Anisotropic two-photon Rabi model with a Kerr term: bounds on ⟨a†a⟩

A doublet (σz = ±1, σ₊ = σ₋† = |↑⟩⟨↓|) couples to an untruncated oscillator a. In units of a's quantum,
H = a†a + 2.5σz + 0.5a†²a² + 0.6(a²σ₊ + a†²σ₋) + 0.4(a†²σ₊ + a²σ₋).
Enclose ⟨a†a⟩ in the lowest of the states that H connects to |0,↓⟩ (no quanta).

Bounds are rounded outwards (lower ones down, upper ones up), and pivots are rounded down. Widths come from the printed numbers.

a²σ₊ annihilates |0,↓⟩, and a†²σ₊ and a†²σ₋ alternately generate |0,↓⟩, |2,↑⟩, |4,↓⟩, |6,↑⟩, |8,↓⟩, …. In this chain d(n) = ⟨n|H|n⟩ and β(n) = ⟨n−1|H|n⟩², counting sites from 0.
|4j,↓⟩: d(2j) = 4j − 2.5 + 0.5(4j)(4j−1) = 8j² + 2j − 2.5, β(2j) = 0.36(4j)(4j−1).
|4j+2,↑⟩: d(2j+1) = (4j+2) + 2.5 + 0.5(4j+2)(4j+1) = 8j² + 10j + 5.5, β(2j+1) = 0.16(4j+2)(4j+1).
Thus d = −2.5, 5.5, 7.5, 23.5, 33.5, 57.5, 75.5, 107.5, … and β = 0, 0.32, 4.32, 4.8, 20.16, 14.4, 47.52, 29.12, ….

The lowest state is a trial state for H + εa†a, whose lowest level therefore obeys E(ε) ≤ E(0) + ε⟨a†a⟩. So E(0) is needed from above, and E(±ε) from below. The state ψ = (200, −15, 3) has Σψ² = 40234 and Σdψ² = −100000 + 1237.5 + 67.5 = −98695, and the links subtract 2(3000√0.32 + 45√4.32) ≥ 3581.1, so ⟨H⟩ ≤ (−98695 − 3581.1)/40234 ≤ −2.542. Its own value of a†a, (450 + 36)/40234 ≈ 0.0121, is no bound.

For ε = 0.05, d(2j) = 8j² + 2.2j − 2.5 and d(2j+1) = 8j² + 10.2j + 5.6. For any weight q > 0, a link can lower the energy by at most qψ(n)² + (β/q)ψ(n−1)², by a completed square. So H ≥ diag R, with R(n) = d(n) − q(n) − β(n+1)/q(n+1) and q(0) = 0. The weights q(2j) = 2(4j) and q(2j+1) = 2(4j+2) give
R(2j) = 8j² + 2.2j − 2.5 − 2(4j) − 0.08(4j+1) = 8j² − 6.12j − 2.58,
R(2j+1) = 8j² + 10.2j + 5.6 − 2(4j+2) − 0.18(4j+3) = 8j² + 1.48j + 1.06.
Beyond site 3, R(n) ≥ R(4) = 17.18 ≥ x = −2.5416, so there the pivots of H − x, eliminated inwards by p(n) = d(n) − x − β(n+1)/p(n+1), are at least q(n). From q(4) = 16, rounding down:
p(3): 26.3416 − 20.16/16 → 25.0816
p(2): 10.2416 − 4.8/25.0816 → 10.0502
p(1): 8.1416 − 4.32/10.0502 → 7.7117
p(0): 0.0416 − 0.32/7.7117 → 0.0001
All are positive, so E(0.05) ≥ −2.5416.

For ε = −0.05, d(2j) = 8j² + 1.8j − 2.5 and d(2j+1) = 8j² + 9.8j + 5.4. The same q gives R(2j) = 8j² − 6.52j − 2.58 and R(2j+1) = 8j² + 1.08j + 0.86. Beyond site 3, R(n) ≥ R(4) = 16.38 ≥ x = −2.5428, and from q(4) = 16:
p(3): 25.7428 − 20.16/16 → 24.4828
p(2): 9.8428 − 4.8/24.4828 → 9.6467
p(1): 7.9428 − 4.32/9.6467 → 7.4949
p(0): 0.0428 − 0.32/7.4949 → 0.0001
So E(−0.05) ≥ −2.5428.

Hence ⟨a†a⟩ ≥ (−2.5416 + 2.542)/0.05 = 0.008 and ⟨a†a⟩ ≤ (−2.542 + 2.5428)/0.05 = 0.016. With more digits in the energies, and ⟨a†a⟩ ≈ 0.0120 as the scale:
last site kept | ε | lower | upper | width/⟨a†a⟩
1 | ±0.1 | −0.018 | 0.041 | 4.9
1 | ±0.01 | −0.28 | 0.30 | 48
1 | ±0.001 | −2.84 | 2.87 | 476
3 | ±0.1 | 0.01160 | 0.01242 | 0.068
3 | ±0.01 | 0.01173 | 0.01227 | 0.045
3 | ±0.001 | 0.0097 | 0.0143 | 0.38
5 | ±0.1 | 0.01162 | 0.01240 | 0.065
5 | ±0.01 | 0.011958 | 0.012035 | 0.0064
5 | ±0.001 | 0.0119923 | 0.0120006 | 6.9e-4

The curvature −E″(0) ≈ 0.0076 adds about 0.0076|ε| to the width at small ε, while errors in the energies are divided by |ε|. From the row with last site 5 and ε = ±0.001, 0.0119923 ≤ ⟨a†a⟩ ≤ 0.0120006.